How much do the electrons of Se¹⁵⁺ repel?

Se¹⁵⁺ (potassium-like selenium) has 19 electrons and a fixed nucleus, with H = Σᵢ(−½∇ᵢ² − 34/rᵢ) + W (continuum, nonrelativistic, atomic units), where W sums 1/rᵢⱼ over 171 pairs. Bound ⟨W⟩ and ⟨Σ1/rᵢ⟩ in an exact ground state, of energy E.

Bounds are rounded outwards (lower ones down, upper ones up). The gap and percentages come from the printed numbers.

The Hartree–Fock determinant [Ar] 3d ²D gives E ≤ −2290.1. So for any number t, a lower bound L on H + tW gives, in the ground state, t⟨W⟩ ≥ L − E ≥ L + 2290.1. Smearing the 19 electrons to Gaussians of width s lowers their repulsion, and their difference from a screening charge (charges q shaped like exp(−r²/a²)) has a positive Coulomb energy. Dropping that square gives Onsager's inequality W ≥ Σᵢu(rᵢ) − D, with u(r) = maxₛ[Σq erf(r/√(a² + s²))/r − 1/(√(2π)s)] and D = ΣΣqq′/√(π(a² + a′²)). That leaves independent electrons, whose lowest levels we add up. At t = 0, (q, a) = (1.9, 0.047), (6.8, 0.14), (10.2, 0.45) gives D ≤ 567.77 (the unrounded sum of self-energies near 30.6, 132, 92.2 and cross terms near 98.7, 48.3, 166). At a few radii, with one term for each Gaussian and the smeared electron's self-energy last, adding the terms as rounded:

r | best s | u(r) | screened charge 34 − ru
0.02 | 0.031 | 37 + 53 + 25 − 13 = 102 | 32.0
0.05 | 0.038 | 28.8 + 50.9 + 25.4 − 10.5 = 94.6 | 29.3
0.1 | 0.055 | 18.0 + 44.4 + 25.0 − 7.3 = 80.1 | 26.0
0.2 | 0.091 | 9.4 + 30.9 + 23.6 − 4.4 = 59.5 | 22.1
0.5 | 0.21 | 3.80 + 13.53 + 17.25 − 1.90 = 32.68 | 17.7
1 | 0.44 | 1.90 + 6.79 + 9.95 − 0.91 = 17.73 | 16.3

Lower bounds on the filled levels of −½∇² − 34/r + u are 1s² −482.21, 2s² −80.29, 2p⁶ −74.98, 3s² −25.14, 3p⁶ −23.24, 3d −20.00, so E ≥ −1784.60 − 567.77 ≥ −2352.4. That gap, 62.3 or 2.7% of the upper bound's size, gets divided by t, so t can't be small, while a large t distorts the atom.

The ground state's kinetic energy is |E| (virial theorem), so rescaling it gives the sharper 2|E| − t⟨W⟩ ≤ 2√(|E||L|). As |E| − √(|E||L|) grows with |E| here, 2290.1 may stand for |E|. The table shows both versions.

t | L | ⟨W⟩, plain | ⟨W⟩, rescaled
−1 | −2890.0 | ≤ 600 | ≤ 566
−0.95 | −2860.7 | ≤ 601 | ≤ 568
−0.7 | −2717.3 | ≤ 611 | ≤ 585
−0.5 | −2607.5 | ≤ 635 | ≤ 615
−0.2 | −2451.0 | ≤ 805 | ≤ 791
0.2 | −2258.5 | ≥ 158 | ≥ 158
0.5 | −2126.7 | ≥ 326 | ≥ 332
0.7 | −2045.6 | ≥ 349 | ≥ 359
1 | −1936.3 | ≥ 353 | ≥ 368
1.5 | −1790.2 | ≥ 333 | ≥ 353
2 | −1687.2 | ≥ 301 | ≥ 324

At t = −1, the repulsion is gone, and L = −34²(2/2 + 8/8 + 9/18). Hence ⟨W⟩ ≤ 2(2290.1 − √(2290.1 × 2890.0))/(−1) ≤ 566.

At t = 1, with u and D multiplied by 2, (q, a) = (2.3, 0.052), (7.2, 0.18), (8.4, 0.74) gives 2D ≤ 824.50 (the unrounded sum of self-energies near 81.2, 230, 76.1 and cross terms near 199, 58.8, 179) and, per electron, the lower bounds 1s² −418.19, 2s² −39.42, 2p⁶ −31.26, 3s² −2.46, 3p⁶ −0.68, 1 at the edge of the continuum −0.01, so H + tW ≥ −1111.79 − 824.50 ≥ −1936.3. Hence ⟨W⟩ ≥ 2(2290.1 − √(2290.1 × 1936.3))/1 ≥ 368.

So 368 ≤ ⟨W⟩ ≤ 566, around the determinant's 531. The width is 37% of that value and 3.2 times the energy gap, and rescaling removed 20% of the plain interval. The virial theorem also gives 34⟨Σ1/rᵢ⟩ = ⟨W⟩ + 2|E|, so ⟨Σ1/rᵢ⟩ is between (368 + 4580.2)/34 ≥ 145.5 and (566 + 4704.8)/34 ≤ 155.1. The determinant has 2 × 33.50 + 2 × 7.46 + 6 × 7.41 + 2 × 2.74 + 6 × 2.65 + 1 × 2.53 ≈ 150.3, subshell by subshell. The ratio of repulsion to nuclear attraction, ⟨W⟩/(⟨W⟩ + 2|E|), lies between 0.072 and 0.110.